A lower bound from overlapping impurity models for an 11-site piece of the triangular lattice in the Hubbard model

The sites, with one orbital each, lie on a triangular grid:

       1   2
 3   4   5   6   7
   8       9
        10  11

The 16 nearest-neighbour bonds are 1–2, 3–4–5–6–7, 9–10–11, 1–4, 1–5, 2–5, 2–6, 3–8, 4–8, 5–9, 6–9 and 9–11. The Hamiltonian is H = −t Σ hᵢⱼ + U Σ nᵢ↑nᵢ↓, where hᵢⱼ = Σσ (c†ᵢσ cⱼσ + h.c.) hops along a bond. Here t = 1 and U = 2, so energies are in units of t.

We bound E₀, the lowest energy of this finite lattice model with six electrons, by writing H as small impurity models plus free electrons.

Bounds are rounded outwards (lower ones down, upper ones up, after a tiny safety margin that can shift even round values). Gaps and their percentages come from the printed numbers.

The one-electron levels are −3.445, −2.191, −1.640, −0.777, 0.272, 0.411, 1 (twice), 1.498, 1.764 and 2.107, so six free electrons close a shell below a gap of 0.863. The best determinant found gives −12.776 and a Lanczos vector of spin 0 over 27,225 determinants gives E₀ ≤ −13.085. The difference, 0.309, serves as the correlation energy.

Let P be the spin-summed density matrix of free electrons at a temperature τ. For τ = 0.3, the best of seven tried for single sites, the chemical potential is −1.19 and the occupations, each rounded from its full value, are over 1.99, 1.93, 1.64, 0.40, 0.02, 0.01 and under 0.01 (×5). In P, site i is tied to just one other orbital, its bath fᵢ ∝ Σ Pᵢⱼcⱼ over j ≠ i. Since 2n↑n↓ = (n − 1)² + (n − 1), we take from H, for each site, the two-orbital piece (nᵢ − 1)² − vΣσ(c†ᵢσfᵢσ + h.c.) + a(nᵢ − 1) + b(Σσ f†ᵢσfᵢσ − 1), with fᵢ normalized. What remains has no interaction, and the lowest energies of all the parts add up to a lower bound, although the fᵢ overlap. A piece's lowest energy is taken over all electron numbers. Below, fᵢ is row i of 100P, rounded and without its smallest entries, for the first of the equivalent sites; v, a and b are tuned; and the slack is the piece's mean in the symmetry-averaged trial state less its bound.

sites | fᵢ ∝ | v | a | b | energy ≥ | slack
1 | 44c₅ + 38c₂ + 37c₄ + 17c₆ − 14c₁₀ − 14c₁₁ + 10c₃ + 10c₈ | 0.31 | 1.27 | 0.16 | −0.5302 | 0.025
2 | 48c₅ + 40c₆ + 38c₁ + 13c₇ − 13c₁₀ − 13c₁₁ − 12c₃ − 12c₈ + 11c₄ + 9c₉ | 0.53 | 1.56 | 0.3 | −0.9758 | 0.029
3, 8 | 55c₄ + 55c₈ − 15c₆ − 12c₂ + 10c₁ − 7c₇ + 4c₅ − 4c₉ | 0.49 | 1.36 | 0.29 | −0.8163 | 0.025
4 | 55c₃ + 55c₈ + 37c₁ + 30c₅ + 11c₂ − 8c₇ − 4c₆ − 4c₁₀ − 4c₁₁ − 3c₉ | 0.84 | 1.54 | 0.58 | −1.4003 | 0.020
5 | 48c₂ + 44c₁ + 43c₆ + 30c₄ + 27c₉ + 12c₇ + 4c₃ + 4c₈ + 3c₁₀ + 3c₁₁ | 0.81 | 1.75 | 0.5 | −1.4491 | 0.015
6 | 43c₅ + 40c₂ + 35c₉ + 30c₇ + 17c₁ − 15c₃ − 15c₈ + 6c₁₀ + 6c₁₁ − 4c₄ | 0.38 | 1.2 | 0.22 | −0.5902 | 0.036
7 | 30c₆ + 13c₂ + 12c₅ + 10c₉ − 8c₄ − 7c₃ − 7c₈ − 4c₁₀ − 4c₁₁ | 0 | 1 | 0 | −0.0001 | 0.003
9 | 55c₁₀ + 55c₁₁ + 35c₆ + 27c₅ + 10c₇ + 9c₂ − 4c₃ − 4c₈ − 3c₄ | 0.76 | 1.43 | 0.53 | −1.2417 | 0.035
10, 11 | 57c₁₁ + 55c₉ − 14c₁ − 13c₂ + 6c₆ − 4c₄ − 4c₇ + 3c₅ | 0.63 | 1.5 | 0.39 | −1.0774 | 0.026

The 11 pieces add up to at least −9.9748. H's one-body matrix less theirs has eigenvalues e = −3.948, −2.658, −2.200, −2.188, −2.187, −1.609, −1.565, −1.156, −0.994, −0.669 and 0.054, and the remainder is Σ e(n − 1) over those orbitals, plus (U/2)(6 − 11) = −5. With 6 electrons Σ e(n − 1) is at least 1.507, so E₀ ≥ −5 + 1.507 − 9.9748 = −13.4678. The 11 pieces' slacks add up to 0.265, which is 69% of the 0.3828 between this and the upper bound. The pieces take so much hopping that the gap at the Fermi level shrinks from 0.863 to 0.012 in the remainder.

With P unrounded, τ sets how far the baths reach. A piece can also be a bond with its baths (orthogonalized to it and each other), any one-body terms and tuned shares of U. Each bound is found and verified in about 0.3 s for sites and 2.1 s for bonds, and gaps are shares of the correlation energy.

τ | neighbours' share of Σ Pᵢⱼ², i ≠ j | E₀ ≥ from 11 sites | gap | E₀ ≥ from 16 bonds | gap
0.1 | 86% | −13.461 | 122% | −13.194 | 35%
0.2 | 89% | −13.430 | 112% | −13.209 | 40%
0.3 | 92% | −13.427 | 111% | −13.235 | 49%
0.5 | 95% | −13.483 | 129% | −13.253 | 54%
0.7 | 96% | −13.591 | 164% | −13.258 | 56%
1 | 98% | −13.705 | 201% | −13.264 | 58%
2 | 99% | −13.807 | 234% | −13.286 | 65%

Without baths, the bounds and gaps are −14.552 (475%) for sites, −14.183 (355%) for bonds, −13.765 (220%) for triples and −13.451 (118%) for connected sets of four. At best, −13.194 ≤ E₀ ≤ −13.085. At other U, the best of those temperatures give:

U | best determinant | E₀ ≤ | τ | E₀ ≥ from sites | gap | τ | E₀ ≥ from bonds | gap
0.5 | −14.1041 | −14.1253 | 0.1 | −14.1546 | 138% | 0.1 | −14.1342 | 42%
1 | −13.659 | −13.741 | 0.1 | −13.851 | 134% | 0.1 | −13.773 | 39%
4 | −11.082 | −12.122 | 0.5 | −12.918 | 77% | 0.2 | −12.458 | 32%
8 | −8.947 | −11.029 | 0.7 | −12.453 | 68% | 0.7 | −11.724 | 33%